The saturation field of a spin-½ Heisenberg strip with three sites, two triangles and five squares per cell

Each cell n ∈ ℤ has spins aₙ, bₙ and cₙ of length ½ (ħ = 1), and

H = H₀ − h Sᶻ_total, with H₀ = Σₙ [aₙ·bₙ + aₙ·cₙ + cₙ·bₙ₊₁ + aₙ·aₙ₊₁ + bₙ·bₙ₊₁ + bₙ·aₙ₊₁ + cₙ·cₙ₊₁].

Bracket h_sat, the least h at which the polarized state is a ground state.

Upper bounds are rounded up.

The polarized state has ⟨H₀⟩ = 1.75 per cell. A magnon (one spin lowered by a step) of momentum k costs an eigenvalue of h + T, where the Hermitian matrix T has

T_aa = −2.5 + cos k, T_bb = −2.5 + cos k, T_cc = −2 + cos k, T_ab = 0.5 (1 + e^(−ik)), T_ac = 0.5, T_bc = 0.5 e^(−ik).

With u = cos k, det(h + T) = h³ + 3uh² − 7h² + 3u²h − 14.5uh + 15.25h + u³ − 7u² + 16.5u − 10.5. This is h(h − 1.5)(h − 2.5) at k = 0 and (h − 4)(h − 2.5)(h − 3.5) at k = π. Over all k, the largest root in h occurs at k ≈ 0.862π. Below it a magnon lowers the energy, so h_sat ≥ h₁ ≈ 4.02452.

For each spin let ν = ½ − Sᶻ and β = S⁺. Then, summing the quadratic form over sites, H = const + β†(h + T)β + V, with

V = Σₙ [ν(aₙ)ν(bₙ) + ν(aₙ)ν(cₙ) + ν(cₙ)ν(bₙ₊₁) + ν(aₙ)ν(aₙ₊₁) + ν(bₙ)ν(bₙ₊₁) + ν(bₙ)ν(aₙ₊₁) + ν(cₙ)ν(cₙ₊₁)].

Every part is nonnegative at h₁, so h_sat = h₁ exactly.

For comparison, H is the sum of the translates of

K = (1/2) (a₁·b₁ + a₂·b₂ + a₁·c₁ + a₂·c₂) + c₁·b₂ + a₁·a₂ + b₁·b₂ + b₁·a₂ + c₁·c₂ − h[(1/2) (aᶻ₁ + aᶻ₂ + bᶻ₁ + bᶻ₂ + cᶻ₁ + cᶻ₂)],

whose polarized state lies below all its states with 1, 2, 3 and 4 magnons beyond h ≈ 4.288, 3.716, 2.826 and 1.858 respectively (no larger number needs more than the highest of these), so h_sat ≤ 4.288. Adding to K the best terms that cancel between translates gives 4.02453.

With coupling g on cₙ·cₙ₊₁, the cluster a₁…b₃ confirms each h₁ as h_sat to 0.00001:

g | h₁ | reached at
−1 | 3.7212 | k ≈ 0.820π
0.25 | 3.8159 | k ≈ 0.819π
0.5 | 3.8588 | k ≈ 0.823π
1.5 | 4.5 | k = π
2 | (17 + √17)/4 ≈ 5.2808 | k = π
3 | (21 + √57)/4 ≈ 7.1375 | k = π